An SU(N) antiferromagnet on a graph of six sites and seven bonds

Each site has one of N colours A, B, …, and Pᵢⱼ swaps two sites. Enclose the lowest eigenvalue E₀ of
  (a) H = P₁₂ + P₂₃ + 3P₂₄ + 3P₂₅ + P₃₅ + 3P₄₅ + P₅₆, with N = 4
  (b) H = P₁₂ + 3P₂₃ + P₂₄ + P₂₅ + P₃₅ + 3P₄₅ + P₅₆, with N = 3
  (c) H = P₁₂ + P₂₃ + P₂₄ + 3P₂₅ + P₃₅ + P₄₅ + P₅₆, with N = 4
  (d) H = P₁₂ + P₂₃ + P₂₄ + P₂₅ + P₃₅ + P₄₅ + P₅₆, with N = 4

(a) Each swap is ±1, so E₀ ≥ −13. A group of sites is classified by Young diagrams of at most N rows, written by their row lengths. The sum of the swaps of a new site with the group equals the content of the new box, its column minus its row (Jucys and Murphy). Too few colours forbid the lowest contents. Split H into the left sides of
  P₁₂ + P₂₃ + P₂₄ + P₂₅ ≥ −3: site 2's box has content at least 1 − N = −3
  P₂₅ + P₃₅ + P₄₅ + P₅₆ ≥ −3: site 5's box has content at least −3
  2P₂₄ + P₂₅ + 2P₄₅ ≥ −5
The shared terms add up: 2 + 1 = 3 for P₂₄, P₄₅; 1 + 1 + 1 = 3 for P₂₅. So E₀ ≥ −11.

For an upper bound, take the antisymmetric states of colours AC on sites 1 and 6; ABCD on sites 2, 3, 4 and 5. A swap is −1 within a group, and between groups its mean is the chance that the two colours agree. So ⟨H⟩ = 1/4 − 1 + 3·(−1) + 3·(−1) − 1 + 3·(−1) + 1/4 = −21/2 = −10.5.

Hence −11 ≤ E₀ ≤ −10.5, a gap of 3.6% of the trial energy's depth below the spectrum's mean (at 13/4). Numerically (uncertified) E₀ ≈ −10.7779, so the upper bound has 56% of the slack.

(b) Each swap is ±1, so E₀ ≥ −11. The swaps of two new sites with a group add up to their two contents minus their own swap, which must be 1 if their boxes share a row and −1 if they share a column. Split H into the left sides of
  (1/2)(P₂₃ + P₂₄ + P₃₅ + P₄₅) ≥ −1: adding 2 and 5 to {3, 4} gives at least 1 − 2 − 1 from (1, 1), −1 + 0 − 1 from (2)
  (1/2)(P₁₂ + P₂₃ + P₂₄) ≥ −1: site 2's box has content at least −2
  (1/2)(P₁₂ + P₂₃ + P₂₅) ≥ −1: site 2's box has content at least −2
  (1/2)(P₂₅ + P₄₅ + P₅₆) ≥ −1: site 5's box has content at least −2
  (1/2)(P₃₅ + P₄₅ + P₅₆) ≥ −1: site 5's box has content at least −2
  (3/2)P₂₃ + (3/2)P₄₅ ≥ −3
Here 3/2 + 1/2 + 1/2 + 1/2 = 3 for P₂₃, P₄₅; 1/2 + 1/2 = 1 for P₂₄, P₃₅, P₁₂, P₂₅, P₅₆. So E₀ ≥ −8.

For an upper bound, take the antisymmetric states of colours ABC on sites 1, 2 and 3; ABC on sites 4, 5 and 6. So ⟨H⟩ = −1 + 3·(−1) + 1/3 + 1/3 + 1/3 + 3·(−1) − 1 = −7.

Hence −8 ≤ E₀ ≤ −7, a gap of 9.4% of the trial energy's depth below the spectrum's mean (at 11/3). Numerically E₀ ≈ −7.2704, so the lower bound has 73% of the slack.

(c) Each swap is ±1, so E₀ ≥ −9. Split H into the left sides of
  P₁₂ + P₂₃ + P₂₄ + P₂₅ ≥ −3: site 2's box has content at least −3
  P₂₅ + P₃₅ + P₄₅ + P₅₆ ≥ −3: site 5's box has content at least −3
  P₂₅ ≥ −1
Here 1 + 1 + 1 = 3 for P₂₅. So E₀ ≥ −7.

For an upper bound, take the antisymmetric states of colours A on site 1; ABCD on sites 2, 3, 4 and 5; C on site 6. So ⟨H⟩ = 1/4 − 1 − 1 + 3·(−1) − 1 − 1 + 1/4 = −13/2 = −6.5.

Hence −7 ≤ E₀ ≤ −6.5, a gap of 5.7% of the trial energy's depth below the spectrum's mean (at 9/4). Numerically E₀ ≈ −6.8552, so the upper bound has 71% of the slack.

(d) Each swap is ±1, so E₀ ≥ −7. Split H into the left sides of
  (1/2)(P₂₃ + P₂₄ + P₃₅ + P₄₅) ≥ −2: adding 2 and 5 to {3, 4} gives at least −2 − 3 + 1 from (1, 1), −1 + 0 − 1 from (2)
  (1/2)(P₁₂ + P₂₃ + P₂₄ + P₂₅) ≥ −3/2: site 2's box has content at least −3
  (1/2)(P₂₅ + P₃₅ + P₄₅ + P₅₆) ≥ −3/2: site 5's box has content at least −3
  (1/2)P₁₂ + (1/2)P₅₆ ≥ −1
Here 1/2 + 1/2 = 1 for P₁₂, P₅₆, P₂₃, P₂₄, P₃₅, P₄₅, P₂₅. So E₀ ≥ −6.

For an upper bound, take the antisymmetric states of colours AC on sites 1 and 6; ABCD on sites 2, 3, 4 and 5. So ⟨H⟩ = 1/4 − 1 − 1 − 1 − 1 − 1 + 1/4 = −9/2 = −4.5.

Hence −6 ≤ E₀ ≤ −4.5, a gap of 24% of the trial energy's depth below the spectrum's mean (at 7/4). Numerically E₀ ≈ −5.0777, so the lower bound has 61% of the slack.